The muonic molecule ppμ with rounded masses: bounding the angular correlation from both sides by a moment bootstrap

Particles 1, 2 and 3 move with masses 9, 9 and 1 and charges 1, 1 and −1, and their centre of mass is at rest. The distances of 1 and 2 from 3 are a and b, and from each other u. Throughout, ∇² stands for Σ∇ᵢ²/mᵢ and ∇f·∇g for Σ∇ᵢf·∇ᵢg/mᵢ, summed over the moving particles. E is the ground-state energy. In units with ħ = 1, in which the Coulomb energy of unit charges at unit distance is 1,
  H = −∇²/2 + V, with V = −1/a − 1/b + 1/u.
Take it as known from a trial state that E ≤ −0.49524. The trial state's other means are not bounds, however. The task is to bound the angular correlation in the exact state, without a basis set.

The configurations are |a − b| ≤ u ≤ a + b. The cosines of the triangle's angles at 1, 2 and 3 are c₁ = (a² + u² − b²)/(2au), c₂ = (b² + u² − a²)/(2bu) and c = (a² + b² − u²)/(2ab). The lowest state is unique and has no nodes, so it is a function of a, b and u that is symmetric in a and b. With Δ = ∇²,
  |∇a|² = 10/9, |∇b|² = 10/9, |∇u|² = 2/9, ∇a·∇b = c, ∇a·∇u = c₁/9, ∇b·∇u = c₂/9, Δa = 20/(9a), Δb = 20/(9b), Δu = 4/(9u).
The quantity to bound is the mean of O = c. In the trial state, which comes from a large variational calculation, this mean is about 0.152 (computed).

Let ψ be the lowest state, ⟨X⟩ the mean of X with weight |ψ|², and g = ∇ ln ψ. For any function f, ⟨f(H − E)⟩ = 0, which after integrating by parts reads
  ⟨f|g|²/2 + f(V − E) − Δf/4⟩ = 0.
For any vector field Y, integrating by parts gives
  ⟨Y·g + div Y/2⟩ = 0,
where div(h∇v) = ∇h·∇v + hΔv. Here Y and ∇f must stay bounded near the charges, have no jumps, and grow at most like a power, so that no boundary term is left. The bootstrap keeps a few of these identities, forgets that they come from a wave function, and allows any probability distribution of the configuration and of g that satisfies them. The bound is the most extreme mean of any allowed distribution. An identity that this distribution already satisfies can't improve it alone. One that it violates may not either, if other distributions tie with it. To prove a bound, add the identities with multipliers, so that f and Y become sums, and κ multiplies the virial theorem, ⟨|g|²/2 − V′/2⟩ = 0, where V′ is the derivative of V with respect to a dilation, which multiplies each term by its degree in length. Completing the square in g gives
  ⟨f(V − E) − κV′/2 − Δf/4 + div Y/2 − |Y|²/(2(f + κ))⟩ ≤ 0, provided that f ≥ 0 and f + κ ≥ 0.
As f ≥ 0, this stays true with E raised to −0.49524. Call the function in these brackets U. Then if O + U ≥ C everywhere, ⟨O⟩ ≥ C, and if O − U ≤ C everywhere, ⟨O⟩ ≤ C. “Proved” means that this was verified rigorously for all configurations by Bernstein subdivision. Proved bounds are rounded outwards. Limits are for ε → 0⁺, and a vanishing probability can still add to a mean that is large there. The distributions are rounded, so they meet even the kept identities only to within about 3% of their terms.

Each round scans a list of 25 simple identities for single additions, taking each f with its matching Y. It also looks for groups, by adding all the identities up to some degree and, if they gain, dropping the least useful in turn. It sets aside additions that gain too little, are numerically doubtful, or would bring more than 8 new identities or 18 in all. Of the rest it keeps the one with the largest estimate of ln(old gap/new gap)/(n + 1), even if another has a better bound. Here n is the number of identities added, and the gap is to the trial state's mean of O. Any other additions shown are picked afterwards, and only if their bounds are worse and don't nearly tie. The tests on the distributions also come afterwards, and play no part in the choice.

First the lower bound. Start with (1) and (2):
  (1) f = 1: ⟨|g|²⟩/2 − ⟨1/a⟩ − ⟨1/b⟩ + ⟨1/u⟩ − E = 0.
  (2) Y = ∇a + ∇b: ⟨∇a·g⟩ + ⟨∇b·g⟩ + 10⟨1/a⟩/9 + 10⟨1/b⟩/9 = 0.
With f = 1.22 and Y = 1.1∇a + 1.1∇b, ⟨O⟩ ≥ −0.51 is proved.

Round 1. Some of the candidate identities:
  (3) f = u: ⟨u|g|²⟩/2 − ⟨1/u⟩/9 + 1 − ⟨u/a⟩ − ⟨u/b⟩ − E⟨u⟩ = 0.
  (4) Y = u∇a + u∇b: ⟨u∇a·g⟩ + ⟨u∇b·g⟩ + ⟨c₁ + c₂⟩/18 + 10⟨u/a⟩/9 + 10⟨u/b⟩/9 = 0.
  (5) The virial theorem, from ⟨[H, G]⟩ = 0 for the generator G of dilations: ⟨|g|²⟩/2 − ⟨1/a⟩/2 − ⟨1/b⟩/2 + ⟨1/u⟩/2 = 0.
  (6) Y = ∇u: ⟨∇u·g⟩ + 2⟨1/u⟩/9 = 0.
  (7) f = a + b: ⟨(a + b)|g|²⟩/2 − 5⟨1/a⟩/9 − 5⟨1/b⟩/9 − 2 − ⟨a/b⟩ + ⟨a/u⟩ − ⟨b/a⟩ + ⟨b/u⟩ − E⟨a + b⟩ = 0.
  (8) Y = a∇b + b∇a: ⟨b∇a·g⟩ + ⟨a∇b·g⟩ + 10⟨a/b⟩/9 + 10⟨b/a⟩/9 + ⟨c⟩ = 0.
Adding identities to those kept so far would give (computed):
  (3) and (4): no gain (meaning under about 1% of what is left to gain)
  (5): no gain
  (6): ⟨O⟩ ≥ −0.44
  (7) and (8): ⟨O⟩ ≥ −0.19
Keep (7) and (8). With f = 1.1 + 0.22a + 0.22b and Y = (1.2 + 0.2b)∇a + (1.2 + 0.2a)∇b, ⟨O⟩ ≥ −0.2 is proved.
The allowed distribution with the smallest ⟨O⟩ is about this one (computed), which no wave function has:
  probability 0.64 at a = 3.09, b = 1.09, u = 4 (141° apart as seen from 3), with g = −0.702∇a − 0.9∇b
  probability 0.36 at a = 7.38, b = 0.95, u = 6.43 (in line on the same side of 3), with g = −0.474∇a − 0.913∇b

Round 2. Some of the candidate identities, tested on this distribution with E = −0.49524:
  (3) as above.
    Here the left side is 2.95 − 0.02 + 1.00 − 1.14 − 4.79 + 2.41 ≈ 0.41.
  (4) as above.
    Here the left side is −3.53 − 4.60 + 0.07 + 1.27 + 5.32 ≈ −1.47.
  (9) Y = a∇a + b∇b: ⟨a∇a·g⟩ + ⟨b∇b·g⟩ + 10/3 = 0.
    Here the left side is −3.98 − 0.82 + 3.33 ≈ −1.47.
  (6) as above.
    Here the left side is −0.0877 + 0.0480 ≈ −0.0397.
Adding identities to those kept so far would give (computed):
  (3), (4) and (9): ⟨O⟩ ≥ −0.11
  (6): ⟨O⟩ ≥ −0.18
Keep (3), (4) and (9). Leaving one of them out would give, for example (computed):
  (3) and (9) alone: ⟨O⟩ ≥ −0.17
  (3) and (4) alone: ⟨O⟩ ≥ −0.18
With f = 1.35 + 0.43u and Y = (1.3 − 0.2a + 0.2b + 0.2u)∇a + (1.3 + 0.2a − 0.2b + 0.2u)∇b, ⟨O⟩ ≥ −0.11 is proved.
One more round was tried, but did not end in a better proved bound.

Now the upper bound. Start with (1) and (2).
These alone give nothing beyond the range of O itself (computed).

Round 1. Some of the candidate identities:
  (10) Y = u∇u: ⟨u∇u·g⟩ + 1/3 = 0.
Adding identities to those kept so far would give (computed):
  (5): no gain
  (6): no gain
  (3) and (4): no gain
  (3), (4), (7), (8), (9) and (10): ⟨O⟩ ≤ 0.62
Keep (3), (4), (7), (8), (9) and (10). Leaving one of them out would give, for example (computed):
  (3), (4), (7), (8) and (10) alone: no gain
  (3), (4), (7), (9) and (10) alone: no gain
With f = 0.2 + 1.35u and Y = (0.3 − 0.6a + 0.6b + 0.62u)∇a + (0.3 + 0.6a − 0.6b + 0.62u)∇b + 0.5u∇u, ⟨O⟩ ≤ 0.64 is proved.

Round 2. Some of the candidate identities:
  (11) f = ab: ⟨ab|g|²⟩/2 − 5⟨a/b⟩/9 − 5⟨b/a⟩/9 − ⟨a⟩ + ⟨ab/u⟩ − ⟨b⟩ − ⟨c⟩/2 − E⟨ab⟩ = 0.
  (12) Y = ab∇a + ab∇b: ⟨ab∇a·g⟩ + ⟨ab∇b·g⟩ + ⟨a(10 + 3c)⟩/6 + ⟨b(10 + 3c)⟩/6 = 0.
  (13) f = a² + b²: ⟨(a² + b²)|g|²⟩/2 − 10/3 − ⟨a²/b⟩ + ⟨a²/u⟩ − ⟨a⟩ − ⟨b²/a⟩ + ⟨b²/u⟩ − ⟨b⟩ − E⟨a² + b²⟩ = 0.
  (14) Y = a²∇b + b²∇a: ⟨b²∇a·g⟩ + ⟨a²∇b·g⟩ + 10⟨a²/b⟩/9 + 10⟨b²/a⟩/9 + ⟨ac⟩ + ⟨bc⟩ = 0.
  (15) Y = a²∇a + b²∇b: ⟨a²∇a·g⟩ + ⟨b²∇b·g⟩ + 20⟨a⟩/9 + 20⟨b⟩/9 = 0.
  (16) Y = a∇u + b∇u: ⟨(a + b)∇u·g⟩ + ⟨c₁ + c₂⟩/18 + 2⟨a/u⟩/9 + 2⟨b/u⟩/9 = 0.
Adding identities to those kept so far would give (computed):
  (11) and (12): ⟨O⟩ ≤ 0.55
  (5): no gain
  (13), (14) and (15): ⟨O⟩ ≤ 0.41
  (16): no gain
  (6): ⟨O⟩ ≤ 0.59
Keep (13), (14) and (15). With f = 0.062 + 0.09a + 0.09b + 0.553u + 0.133a² + 0.133b² and Y = (0.101 − 0.07a + 0.5b + 0.1u + 0.006a² + 0.12b²)∇a + (0.101 + 0.5a − 0.07b + 0.1u + 0.12a² + 0.006b²)∇b + 0.7u∇u, ⟨O⟩ ≤ 0.43 is proved.
The allowed distribution with the largest ⟨O⟩ is about this one (computed), which no wave function has:
  probability 0.6371 at a = 2.88, b = 1.6, u = 2.19 (49° apart as seen from 3), with g = −0.409∇a − 0.852∇b − 0.491∇u
  probability 0.29 at a = 1.27, b = 0.49, u = 1.25 (77° apart as seen from 3), with g = −0.363∇a − 0.882∇b − 0.756∇u
  probability 0.072 at a = 4.445, b = 0.365, u = 4.81 (in line on opposite sides of 3), with g = −0.1∇a − 0.888∇b − 0.58∇u
  probability 0.0009 at a = 0.08, b = 0.01, u = 0.07 (in line on the same side of 3), with g = −0.98∇a − 1.35∇b − 0.447∇u
  probability 1.4ε⁴ at a = 1/ε² + 1/ε, b = 1/ε, u = 1/ε² (both far away, in line on the same side of 3), with g = −0.045∇a − 0.902∇b
  probability 0.027ε³ at a = 1/ε + ε, b = ε, u = 1/ε (particle 2 at 3, particle 1 far away, in line on the same side of 3), with g = −0.045∇a − 0.902∇b
  probability 0.0087ε² at a = ε + ε², b = ε, u = ε² (both at 3, in line on the same side of 3), with g = −1.63∇a − 1.63∇b

Round 3. Some of the candidate identities, tested on this distribution with E = −0.49524:
  (6) as above.
    Here the left side is −0.167 + 0.124 ≈ −0.043.
  (16) as above.
    Here the left side is −0.579 + 0.050 + 0.267 + 0.130 ≈ −0.132.
  (11) as above.
    Here the left side is 2.42 − 1.55 − 0.26 − 2.52 + 1.51 − 1.19 − 0.21 + 1.60 ≈ −0.20.
  (12) as above.
    Here the left side is −3.15 − 3.85 + 4.69 + 2.32 ≈ 0.01.
  (5) as above.
    Here the left side is 0.721 − 0.239 − 0.639 + 0.280 ≈ 0.123.
  (17) Y = ab∇u: ⟨ab∇u·g⟩ + 2⟨ab/u⟩/9 + ⟨ac₂⟩/18 + ⟨bc₁⟩/18 = 0.
    Here the left side is −0.462 + 0.335 + 0.007 + 0.056 ≈ −0.064.
Adding identities to those kept so far would give (computed):
  (6): ⟨O⟩ ≤ 0.407
  (5): ⟨O⟩ ≤ 0.394
  (5), (6), (11), (12) and (16): ⟨O⟩ ≤ 0.286
  (16): ⟨O⟩ ≤ 0.377
  (17): no gain
Keep (5), (6), (11), (12) and (16). Leaving one of them out would give, for example (computed):
  (6), (11), (12) and (16) alone: ⟨O⟩ ≤ 0.326
  (5), (6), (11) and (16) alone: ⟨O⟩ ≤ 0.337
With f = 0.03 + 0.364a + 0.364b + 0.759u + 0.222a² − 0.18ab + 0.222b², Y = (0.681 + 0.02a + 0.73b + 0.187u + 0.01a² − 0.09ab + 0.2b²)∇a + (0.681 + 0.73a + 0.02b + 0.187u + 0.2a² − 0.09ab + 0.01b²)∇b + (−2 − 0.8a − 0.8b + 2.62u)∇u and κ = 1, ⟨O⟩ ≤ 0.297 is proved.
One more round was tried, but did not end in a better proved bound.

Together, −0.11 ≤ ⟨O⟩ ≤ 0.297.